Anticommutation bounds for the Γ model on a ring of 15

With Pauli matrices X, Y, Z on 15 sites, H is the sum of
YᵢZⱼ + ZᵢYⱼ on i–j = 1–2, 3–4, 5–6, 8–9
XᵢZⱼ + ZᵢXⱼ on i–j = 2–3, 6–7, 10–11, 12–13, 14–15
XᵢYⱼ + YᵢXⱼ on i–j = 1–15, 4–5, 7–8, 9–10, 11–12, 13–14
Bound its lowest eigenvalue E₀.

Bounds, including those on the stars' eigenvalues, are rounded outwards (lower ones down, upper ones up). Percentages come from the printed bounds.

The 30 terms alone give E₀ ≥ −30×1 = −30. If strings P anticommute in pairs, (Σ cP)² = Σ c². Split H into such groups, and add up their minima:
  Y₁Z₂ + X₂Z₃ ≥ −√2
  Z₁Y₂ + Y₁X₁₅ ≥ −√2
  Y₃Z₄ + Z₂X₃ ≥ −√2
  Z₃Y₄ + X₄Y₅ ≥ −√2
  Y₅Z₆ + Y₄X₅ ≥ −√2
  Z₅Y₆ + X₆Z₇ ≥ −√2
  Y₈Z₉ + Y₉X₁₀ ≥ −√2
  Z₈Y₉ + X₇Y₈ ≥ −√2
  Z₆X₇ + Y₇X₈ ≥ −√2
  X₁₀Z₁₁ + X₉Y₁₀ ≥ −√2
  Z₁₀X₁₁ + Y₁₁X₁₂ ≥ −√2
  X₁₂Z₁₃ + X₁₃Y₁₄ ≥ −√2
  Z₁₂X₁₃ + X₁₁Y₁₂ ≥ −√2
  X₁₄Z₁₅ + X₁Y₁₅ ≥ −√2
  Z₁₄X₁₅ + Y₁₃X₁₄ ≥ −√2
So E₀ ≥ −15×√2 ≥ −21.214.

Or split H into stars, each with half of each of one site's bonds. Their lowest eigenvalues are at least −1.367 for {1…15}, so E₀ ≥ −20.505.

From above, take a stabilizer state with Y₈Z₉ = Z₈Y₉ = X₂Z₃ = Z₂X₃ = X₆Z₇ = Z₆X₇ = X₁₀Z₁₁ = Z₁₀X₁₁ = X₁Y₁₅ = Y₁X₁₅ = X₄Y₅ = Y₄X₅ = X₁₃Y₁₄ = Y₁₃X₁₄ = −1. The other 16 terms average 0, as each anticommutes with one of these (Y₁Z₂ with X₂Z₃, Z₁Y₂ with X₂Z₃, Y₃Z₄ with X₂Z₃, Z₃Y₄ with Z₂X₃, Y₅Z₆ with X₆Z₇, Z₅Y₆ with X₆Z₇, X₁₂Z₁₃ with X₁₃Y₁₄, Z₁₂X₁₃ with Y₁₃X₁₄, …). So E₀ ≤ −14×1 = −14.

A Lanczos vector on 32,768 states certifies E₀ ≤ −18.06144. Relative to that upper bound, the groups are 17% off, the stars 14% and the stabilizer state 22%. A moment bound minimizes ⟨H⟩ requiring only ⟨O†O⟩ ≥ 0, for O in the span of 1 and:
  the 45 single Paulis (525 moments after symmetry): no gain over −30
  the 30 terms, knowing only which anticommute (Lovász): E₀ ≥ −21.096, 17% off
  the terms, with their true products (420 moments): E₀ ≥ −21.096, 17% off
  + all strings on a site or bond (4215 moments, 18 s): E₀ ≥ −18.687, 3.5% off

Uncertified means of each type of term:
term | Lovász | last relaxation | a ground state
YZ | −0.703 | −0.672 | −0.631
ZY | −0.703 | −0.571 | −0.564
XZ | −0.703 | −0.586 | −0.585
ZX | −0.703 | −0.667 | −0.641
XY | −0.703 | −0.609 | −0.589
YX | −0.703 | −0.631 | −0.604